Casimir bounds for spins 1/2 and 1 on a 14-site fragment of the body-centred cubic lattice

Sites 1, 2, 5…10, 13, 14 have spin s = 1/2; sites 3, 4, 11, 12 have spin s = 1. H = Σ J Sᵢ·Sⱼ over 24 bonds:
J = 1 on 1–3, 1–4, 2–3, 2–4, 3–5, 3–6, 3–7, 3–8, 4–7, 4–8, 4–9, 4–10, 5–11, 6–11, 7–11, 7–12, 8–11, 8–12, 9–12, 10–12, 11–13, 11–14, 12–13, 12–14
Bound E₀, the lowest of its 82,944 energies, by splitting H into solvable pieces.

Bounds are rounded outwards (lower ones down, upper ones up). Gaps, the slack and its shares come from the printed numbers.

If H is a sum of pieces, E₀ is at least the sum of their lowest eigenvalues. S(A) sums the spins on the sites A, so S(A)² = Σ s(s+1) + 2Σ Sᵢ·Sⱼ. Two such spins of sizes a and b, coupled to c (written a ⊗ b → c), have S(A)·S(B) = [c(c+1) − a(a+1) − b(b+1)]/2. Images are under the 256 symmetries generated by (7 8), (5 6), (9 10), (13 14), (3 4)(5 9)(6 10)(11 12), (1 2) and (1 5)(2 6)(4 11)(9 13)(10 14).

Minimizing each bond, E₀ ≥ −24×(1/2)×(1 + 1) = −24. That would need S₃·S(1,2,5,6,7,8) = −6×1 = −6, below its minimum −4.

A star is a site with some of its neighbours. A linear program shares the couplings among stars:
  S₃·S(1,2,5,6,7,8) ≥ −1×(3 + 1) = −4; likewise S₄·S(1,2,7,8,9,10), S₁₁·S(5,6,7,8,13,14) and S₁₂·S(7,8,9,10,13,14)
So E₀ ≥ −4×4 = −16. Bicliques such as S(3,4)·S(1,2,7,8) gain nothing.

Any state's mean energy bounds E₀ from above. A collinear state with 3, 4, 11, 12 down satisfies every bond and gives −24×0.5 = −12. In a coupled state Sᵢ acts as gᵢS(A) (projection theorem), with g = 1 at first. Joining A to B adds the energy K times the product S(A)·S(B), where K = Σ J gᵢgⱼ over the bonds between them:
  Align S(1,2,7,8,9,10) to 3: g = 1/6.
  Align S(5,6) to 1: g = 1/2.
  Align S(11,12) to 2: g = 1/2.
  Align S(13,14) to 1: g = 1/2.
  S(1,2,7,8,9,10) with S₄, 3 ⊗ 1 → 2: product (6 − 12 − 2)/2 = −4, K = 6×1×(1/6) = 1, energy −4; g scales by (12 − 4)/6 = 4/3 and −1/3.
  S(1,2,4,7,8,9,10) with S(5,6), 2 ⊗ 1 → 3: product (12 − 6 − 2)/2 = 2, K = 0, energy 0; g scales by (6 + 2)/12 = 2/3 and 1/3.
  S(1,2,4…10) with S₃, 3 ⊗ 1 → 2: product (6 − 12 − 2)/2 = −4, K = 4×1×(4/27) + 2×1×(1/6) = 25/27, energy −100/27; g scales by (12 − 4)/6 = 4/3 and −1/3.
  S(1…10) with S(13,14), 2 ⊗ 1 → 3: product (12 − 6 − 2)/2 = 2, K = 0, energy 0; g scales by (6 + 2)/12 = 2/3 and 1/3.
  S(1…10,13,14) with S(11,12), 3 ⊗ 2 → 1: product (2 − 12 − 6)/2 = −8, K = 2×1×(4/27)×(1/2) + 6×1×(32/243)×(1/2) + 4×1×(1/6)×(1/2) = 71/81, energy −568/81.
So E₀ ≤ −4 − 100/27 − 568/81 = −1192/81, with S = 1.

method | certified E₀ | relative gap to −15.422
24 bonds | ≥ −24.000 | 56%
+ 258 stars | ≥ −16.000 | 3.7%
+ 51 bicliques | ≥ −16.000 | 3.7%
+ mixtures of S(A)², S(B)², S(A)·S(B) on pairs, ≤ 6 connected sites, stars or bicliques (<0.1 s) | ≥ −16.000 | 3.7%
SDP, ⟨O†O⟩ ≥ 0 for O linear in the spins (10 moments, <0.1 s) | ≥ −29.394 | 91%
SDP, O quadratic (140 moments, 0.3 s) | ≥ −15.501 | 0.51%
collinear | ≤ −12.000 | 22%
coupled | ≤ −14.716 | 4.6%
matrix-product state (35 multiplets kept, S = 1, 0.8 s) | ≤ −15.422 | 0

Uncertified ⟨Sᵢ·Sⱼ⟩, averaged over images, in the matrix-product state (coupled state in brackets): −0.669 (−0.631) on 1–3, −0.589 (−0.578) on 3–7. The last split's slack, −15.422 + 16 = 0.578, divides among its pieces by how far their means in that state (from unrounded correlations) exceed their minima:
piece | mean | minimum | share with images
S₃·S(1,2,5,6,7,8) | −3.8556 | −4 | 100%